Order of two Bloch levels at Γ in a simple cubic lattice with space group Pa3̄

A particle in the infinite continuum has H = −∇² + V, with

V = −0.6 C₁ − 1.5 C₂
C₁ = cos(2x + y) − cos(2x − y) + cyclic
C₂ = cos 3x cos y cos z + cyclic

Lengths are in units of a/2π and energies of (2πħ/a)²/2m, for a cube of side a. Reciprocal vectors G = (h, j, l) have integer entries, and |G|² = h² + j² + l².

At Bloch vector k = (0, 0, 0), sector A is even under (x, y, z) → (−x + π, y + π, z), and odd under (−x, y + π, −z + π) and (x, −y + π, z + π). Sector B is even under (x, −y + π, z + π) and (x + π, y, −z + π), and odd under (−x + π, y + π, z). Bound their lowest levels, E_A and E_B, and Δ = E_B − E_A. “+ cyclic” adds the two images, under x → y → z → x, of all the terms before it in its sum.

Bounds are rounded outwards (lower ones down, upper ones up), and each term in a sum's upper bound is rounded up. Percentages and bounds on Δ come from the printed numbers.

Term by term V ≥ −(0.6×6 + 1.5×3) = −8.1, and subdividing the cell proves V ≥ v = −4.51.

Sector A has symmetrized waves of kinetic energy 1, 2, 2, …, of which eleven are needed.

function | kinetic energy t | mean square
f₁ = cos z | 1 | 1/2
f₂ = sin x sin z | 2 | 1/4
f₃ = sin 2x sin y cos z | 6 | 1/8
f₄ = cos x cos y cos 2z | 6 | 1/8
f₅ = sin 2y sin 2z | 8 | 1/4
f₆ = cos 3x cos y | 10 | 1/4
f₇ = cos x cos 3y | 10 | 1/4
f₈ = sin x sin 3z | 10 | 1/4
f₉ = cos 3x cos y cos 2z | 14 | 1/8
f₁₀ = cos x cos 3y cos 2z | 14 | 1/8
f₁₁ = cos x cos y cos 4z | 18 | 1/8

C₁f₁ = −f₂ − 2 f₃ − f₅ − f₈
C₂f₁ = (1/2) f₄ + (1/2) f₆ + (1/2) f₇ + (1/2) f₉ + (1/2) f₁₀ + (1/2) f₁₁
Vf₁ = 0.6 f₂ + 1.2 f₃ − 0.75 f₄ + 0.6 f₅ − 0.75 f₆ − 0.75 f₇ + 0.6 f₈ − 0.75 f₉ − 0.75 f₁₀ − 0.75 f₁₁

So f₁ has energy θ = 1, and squared couplings (after normalization) w₂ = 0.6²/2 = 0.18, w₃ = 1.2²/4 = 0.36, w₄ = 0.75²/4 = 0.140625, w₅ = 0.6²/2 = 0.18, w₆ = 0.75²/2 = 0.28125, w₇ = 0.75²/2 = 0.28125, w₈ = 0.6²/2 = 0.18, w₉ = 0.75²/4 = 0.140625, w₁₀ = 0.75²/4 = 0.140625 and w₁₁ = 0.75²/4 = 0.140625. Orthogonal to f₁, H ≥ t + v ≥ 2 − 4.51 = −2.51. By the Schur complement, any E below −2.51 with Σ w/(t + v − E) ≤ θ − E is a lower bound. At E = −2.57 the sum is 0.18/0.06 + 0.500625/4.06 + 0.18/6.06 + 0.7425/8.06 + 0.28125/12.06 + 0.140625/16.06 ≤ 3.000 + 0.124 + 0.030 + 0.093 + 0.024 + 0.009 = 3.280, and θ − E = 3.57, so E_A ≥ −2.57. Temple's inequality gives nothing from f₁, since −2.51, the bound on the sector's second level, doesn't exceed θ. V averages 0 in f₂, so f₁ + u f₂ has energy (1 + 0.6 u + u²)/(1 + 0.5 u²), and u = −0.52 gives E_A ≤ 0.85.

Sector B starts at t = 1, 2, 3, …, of which ten are needed.

function | t | mean square
g₁ = sin y | 1 | 1/2
g₂ = cos y sin z | 2 | 1/4
g₃ = sin 2x | 4 | 1/2
g₄ = cos x sin 2y cos z | 6 | 1/8
g₅ = sin x sin y sin 2z | 6 | 1/8
g₆ = sin 2x cos 2y | 8 | 1/4
g₇ = cos 3y sin z | 10 | 1/4
g₈ = cos 3x sin 2y cos z | 14 | 1/8
g₉ = cos x sin 2y cos 3z | 14 | 1/8
g₁₀ = cos x sin 4y cos z | 18 | 1/8

C₁g₁ = −g₂ − g₃ − 2 g₅ + g₆ + g₇
C₂g₁ = −(1/2) g₄ + (1/2) g₈ + (1/2) g₉ + (1/2) g₁₀
Vg₁ = 0.6 g₂ + 0.6 g₃ + 0.75 g₄ + 1.2 g₅ − 0.6 g₆ − 0.6 g₇ − 0.75 g₈ − 0.75 g₉ − 0.75 g₁₀

Here θ = 1, and w₂ = 0.6²/2 = 0.18, w₃ = 0.6² = 0.36, w₄ = 0.75²/4 = 0.140625, w₅ = 1.2²/4 = 0.36, w₆ = 0.6²/2 = 0.18, w₇ = 0.6²/2 = 0.18, w₈ = 0.75²/4 = 0.140625, w₉ = 0.75²/4 = 0.140625 and w₁₀ = 0.75²/4 = 0.140625. E must stay below 2 − 4.51 = −2.51. At E = −2.57 the sum is 0.18/0.06 + 0.36/2.06 + 0.500625/4.06 + 0.18/6.06 + 0.18/8.06 + 0.28125/12.06 + 0.140625/16.06 ≤ 3.000 + 0.175 + 0.124 + 0.030 + 0.023 + 0.024 + 0.009 = 3.385, and θ − E = 3.57, so E_B ≥ −2.57. Temple fails, as −2.51 ≤ θ. V averages 0 in g₂, so g₁ + u g₂ has energy (1 + 0.6 u + u²)/(1 + 0.5 u²), and u = −0.52 gives E_B ≤ 0.85.

So far −3.42 ≤ Δ ≤ 3.42, which leaves the order open. Now let P project on a sector's n functions of least kinetic energy, listed above or not. Ritz's upper bound ignores the rest. Schur's lower bound keeps the couplings to them, but lowers V to −4.51 among them. Aronszajn's lowers W = V + 4.51 ≥ 0 to WP(PWP)⁻¹PW, and also bounds the second level, which Temple's inequality needs.

sector | n | Ritz (upper) | Schur | Aronszajn | Temple | (upper − best lower)/splitting | time
A | 1 | 1.00 | −2.57 | −2.53 | no bound | 7782% | 5 ms
A | 3 | 0.85 | −1.63 | −1.54 | no bound | 5269% | 5 ms
A | 7 | 0.82 | 0.12 | 0.24 | −4.13 | 1279% | 6 ms
A | 19 | 0.591 | 0.537 | 0.540 | −0.052 | 112% | 8 ms
A | 43 | 0.5584 | 0.5529 | 0.5531 | 0.4485 | 12% | 15 ms
A | 100 | 0.55413 | 0.55394 | 0.55394 | 0.54729 | 0.42% | 47 ms
A | 224 | 0.5539676 | 0.5539662 | 0.5539663 | 0.5538877 | 0.0029% | 0.2 s
B | 1 | 1.00 | −2.57 | −2.53 | no bound | 7782% | 4 ms
B | 3 | 0.84 | −0.83 | −0.69 | no bound | 3373% | 4 ms
B | 7 | 0.72 | 0.13 | 0.22 | −1.38 | 1102% | 5 ms
B | 16 | 0.59 | 0.46 | 0.47 | −0.13 | 265% | 8 ms
B | 38 | 0.520 | 0.505 | 0.505 | 0.372 | 33% | 15 ms
B | 86 | 0.50884 | 0.50857 | 0.50858 | 0.50288 | 0.57% | 38 ms
B | 193 | 0.5086077 | 0.5086047 | 0.5086047 | 0.5084985 | 0.0066% | 0.2 s

Hence −0.0453629 ≤ Δ ≤ −0.0453586, and B is lower. Among all the levels at this k (uncertified), E_A is shared by bands 5 to 7 and E_B is shared by bands 2 to 4.

First-order perturbation theory gives Δ = 0, missing the splitting. Second order gives 1 − 0.18/1 − 0.500625/5 − 0.18/7 − 0.7425/9 − 0.28125/13 − 0.140625/17 ≈ 0.58175 for A, which is provably too high, by about 61% of |Δ|. For B it gives 1 − 0.18/1 − 0.36/3 − 0.500625/5 − 0.18/7 − 0.18/9 − 0.28125/13 − 0.140625/17 ≈ 0.52425, which is provably too high, by about 34% of |Δ|.

Against E_B ≈ 0.509, at n = 7 the Ritz value, 0.715, is 0.206 too high and the Schur bound, 0.132, is 0.377 too low. The omitted part of the state has mean kinetic energy 7.7 and mean potential −0.9 (uncertified), where the bound assumes −4.51. Giving every omitted function the least of their kinetic energies, 6, makes the Schur bound −0.226, which multiplies its error by 1.9. Using the floor −8.1 instead makes the Schur bound −2.379, which multiplies its error by 7.7.